Metropolis dynamics of an Ising chain with a three-spin coupling

Each site of an infinite chain has a spin + or −. A configuration's weight has a factor 3/2 for each triple of consecutive spins whose product is + and 2 for each + spin. Each site flips at the rate min(1, new weight/old weight). Bound the generator's gap Δ in equilibrium.

All bounds are rounded outwards (lower ones down, upper ones up), and the certificate's g − Σa is rounded down. The percentage width comes from the printed bounds, as does the percentage after “at least”, which is rounded down.

Minus the generator is H = Σhᵢ, where hᵢ flips site i (the dot), and is a projector times the sum g of its two rates:
context | + → − | − → + | g
++·++ −−·−− | 4/27 | 1 | 31/27
++·+− ++·−− +−·−− −+·++ −−·++ −−·−+ | 1/3 | 1 | 4/3
++·−+ +−·++ +−·−+ −+·+− −+·−− −−·+− | 3/4 | 1 | 7/4
+−·+− −+·−+ | 1 | 16/27 | 43/27

Path coupling gives Δ ≥ κ if a one-site difference between two copies always heals faster, by κ, than it spreads. It spreads to a neighbour at the difference of that neighbour's two flip rates. The worst contexts, one for each net rate:
context | healing rate | spreading rates at offsets −2,−1,1,2 | net
+−++·+++− | 31/27 | 1/4, 2/3, 65/108, 5/12 | −85/108
+−++·++−− | 31/27 | 1/4, 2/3, 2/3, 5/12 | −23/27
−+++·+++− | 31/27 | 5/12, 65/108, 65/108, 5/12 | −8/9
−+++·++−− | 31/27 | 5/12, 65/108, 2/3, 5/12 | −103/108
−−++·++−− | 31/27 | 5/12, 2/3, 2/3, 5/12 | −55/54
So it fails.

On 2 free sites (in parentheses) between fixed ones, the slowest blocks of H are
++(++,+−,−+,−−)++: [[32,−16,−16,0], [−108,189,0,−81], [−108,0,189,−81], [0,−108,−108,216]]/108, characteristic polynomial x(4x − 7)(108x² − 437x + 304), eigenvalues 0, 0.893, 7/4, 3.15
++(++,+−,−+,−−)+− (and 1 more with this spectrum): [[52,−36,−16,0], [−108,189,0,−81], [−108,0,216,−108], [0,−108,−64,172]]/108, characteristic polynomial x(2916x³ − 16983x² + 29803x − 15334), eigenvalues 0, 0.923, 1.89, 3.01
+−(++,+−,−+,−−)−+: [[54,−27,−27,0], [−16,25,0,−9], [−16,0,25,−9], [0,−27,−27,54]]/27, eigenvalues 0, 25/27, 2, 79/27
−+(++,+−,−+,−−)+−: [[18,−9,−9,0], [−27,54,0,−27], [−27,0,54,−27], [0,−16,−16,32]]/27, characteristic polynomial x(x − 2)(81x² − 312x + 214), eigenvalues 0, (52 − √778)/27, 2, (52 + √778)/27

On 3 free sites, the slowest blocks of H are
++(+++,++−,+−+,+−−,−++,−+−,−−+,−−−)++: [[48,−16,−16,0,−16,0,0,0], [−108,225,0,−81,0,−36,0,0], [−108,0,270,−81,0,0,−81,0], [0,−108,−108,252,0,0,0,−36], [−108,0,0,0,225,−36,−81,0], [0,−108,0,0,−108,297,0,−81], [0,0,−108,0,−108,0,252,−36], [0,0,0,−108,0,−108,−108,324]]/108, eigenvalues 0, 0.845, 4/3, 1.79, 2.60, …
++(+++,++−,+−+,+−−,−++,−+−,−−+,−−−)+− (and 1 more with this spectrum): [[68,−36,−16,0,−16,0,0,0], [−108,225,0,−81,0,−36,0,0], [−108,0,297,−108,0,0,−81,0], [0,−108,−64,208,0,0,0,−36], [−108,0,0,0,270,−81,−81,0], [0,−108,0,0,−108,297,0,−81], [0,0,−108,0,−108,0,297,−81], [0,0,0,−108,0,−108,−108,324]]/108, eigenvalues 0, 0.896, 1.38, 1.89, 2.85, …

A short certificate, checked exactly, is M = 0.5{h₁,h₂} + 0.5{h₂,h₃} + {h₁,h₃} + ΣᵢΣ_P aᵢ(P) g(P) Pᵢ ≥ 0, where h = Σg(P) P, with one projector P for each context:
context | g | a₁, a₂, a₃ | g − Σa
++·++ | 31/27 | 0.17, 0.1, 0.18 | 0.698
++·+− | 4/3 | 0.16, 0.24, 0.24 | 0.693
++·−+ | 7/4 | 0.25, 0.86, −0.05 | 0.69
++·−− | 4/3 | 0.88, −0.23, −0.01 | 0.693
+−·++ | 7/4 | −0.05, 0.86, 0.25 | 0.69
+−·+− | 43/27 | 0.35, 0.4, 0.15 | 0.692
+−·−+ | 7/4 | 0.91, −0.75, 0.9 | 0.69
+−·−− | 4/3 | 0.16, 0.15, 0.33 | 0.693
−+·++ | 4/3 | 0.25, 0.25, 0.14 | 0.693
−+·+− | 7/4 | 0.7, −0.3, 0.66 | 0.69
−+·−+ | 43/27 | 0.12, 0.41, 0.37 | 0.692
−+·−− | 7/4 | −0.1, 0.67, 0.49 | 0.69
−−·++ | 4/3 | 0, −0.2, 0.84 | 0.693
−−·+− | 7/4 | 0.5, 0.7, −0.14 | 0.69
−−·−+ | 4/3 | 0.3, 0.16, 0.18 | 0.693
−−·−− | 31/27 | −0.3, 1, −0.25 | 0.698
The anticommutators have total weight 1 at each distance up to 2, as in H², and farther terms commute and have products ≥ 0. So the translates of M add up to at most H² − 0.69H, and Δ ≥ 0.69.

The transfer matrix on ++, +−, −+, −− is [[6,2,0,0], [0,0,4,3], [4,3,0,0], [0,0,6,2]]/2. From 4x⁴ − 16x³ + 5x + 25 = 0 its top eigenvalue is 3.799, with left vector (1, 0.4210, 0.3997, 0.2256) and right (1, 0.7995, 0.8420, 0.9023). Unrounded, these give P(+++) = 0.421, P(++−) = 0.112, P(+−+) = 0.099, P(+−−) = 0.080, P(−++) = 0.112, P(−+−) = 0.067, P(−−+) = 0.080, P(−−−) = 0.029.

Upper bounds. A test function Σₓe^(ikx)uₓ gives Δ ≤ f/S, its Dirichlet form over its variance, per site. Below, [w] is 1 where the string w occurs and 0 elsewhere. For u = [+++] at k = 0, f sums probability × rate × |change|² over one direction of each move that contributes: ++(−→+)++ 0.03886 × 1 × 9; ++(−→+)+− 0.02330 × 1 × 4; ++(−→+)− 0.04996 × 1 × 1; −+(−→+)++ 0.02330 × 1 × 4; −+(−→+)+− 0.01397 × 1 × 1; −(−→+)++ 0.04996 × 1 × 1. S is the Fourier sum of the covariances at all distances, and both come from unrounded values. The best few distinct bounds from each length of string, with k the best multiple of π/2 or π/3 for each u:
u | mean | covariance at distance 0, 1, … | k | S | f | Δ ≤
spin | 0.424 | 0.820, 0.103, 0.0518 | 0 | 1.221 | 1.079 | 0.884
[++] | 0.533 | 0.249, 0.137, 0.0483 | 0 | 0.678 | 0.540 | 0.797
[+−] | 0.179 | 0.147, −0.0322, 0.00511 | 0 | 0.0987 | 0.128 | 1.30
[+++] | 0.421 | 0.244, 0.155, 0.0853 | 0 | 0.821 | 0.650 | 0.792
[++−] | 0.112 | 0.0995, −0.0126, −0.0126 | π/3 | 0.1084 | 0.2146 | 1.98
[++++] | 0.332 | 0.222, 0.152, 0.0968, 0.0532 | 0 | 0.8859 | 0.7466 | 0.843
Optimizing u on 3, 4, 5, 7, 9 sites (4, 8, 16, 64, 256 parameters, 0.7 s) gives Δ ≤ 0.7573, 0.7519, 0.7511, 0.7510, 0.7510 at k = 0.

Lower bounds. Let εₘ be the least nonzero level of m consecutive terms with the worst fixed boundary. Terms more than 2 apart commute, so their products are ≥ 0, and ‖h‖ ≤ 7/4. Squaring the block and adding its translates, as Knabe did, then gives Δ ≥ (mεₘ − 2² × 7/4)/(m − 2), which no length below makes positive. More flexibly, a semidefinite program makes Σᵢⱼhᵢhⱼ/(m − |i − j|) − γΣhᵢ/m + Y⊗1 − 1⊗Y ≥ 0 on the block, where Y acts on the excited states of m − 1 terms, within each class of strings that they connect. Over all translates Y cancels and only distant products are missing, so H² ≥ γH and Δ ≥ γ.
m | largest matrix | εₘ ≥ | that boundary | unknowns in Y | γ | seconds
3 | 8 | 0.8452 | ++…++ | 96 | 0.730 | 0.08
4 | 16 | 0.8168 | ++…++ | 448 | 0.7459 | 0.2
5 | 32 | 0.7988 | ++…++ | 1920 | 0.7495 | 2
6 | 64 | 0.7888 | ++…++ | – | not run | 0.05
7 | 128 | 0.7818 | ++…++ | – | not run | 0.1
8 | 256 | 0.7767 | ++…++ | – | not run | 0.7

What mattered at m = 5. Each version of that inequality is limited by a worst block state (uncertified), whose products at distance 0, 1, … add up to about the best γ, in units of its energy. With Y = 0 it has 14, 24, 24, 24, 14% of its energy on successive terms, whereas Y forces equal shares.
version | % of its energy in the leading contexts | products by distance | γ
Y = 0 | ++·++: 60, ++·−+: 9, +−·++: 9, ++·+−: 8, the rest: 14 | 1.301, −0.484, −0.189, 0.003, 0.0003 | 0.631
no products beyond distance 2 | ++·++: 53.1, ++·+−: 10.4, −+·++: 10.4, ++·−+: 7.9, the rest: 18.2 | 1.320, −0.400, −0.187 | 0.732
full | ++·++: 46, ++·+−: 12, −+·++: 12, ++·−+: 9, the rest: 21 | 1.342, −0.385, −0.216, 0.007, 0.002 | 0.7495

So 0.7495 ≤ Δ ≤ 0.7510, a width of 0.20% of the upper bound. The level ε₈ exceeds Δ by at least 3.4%.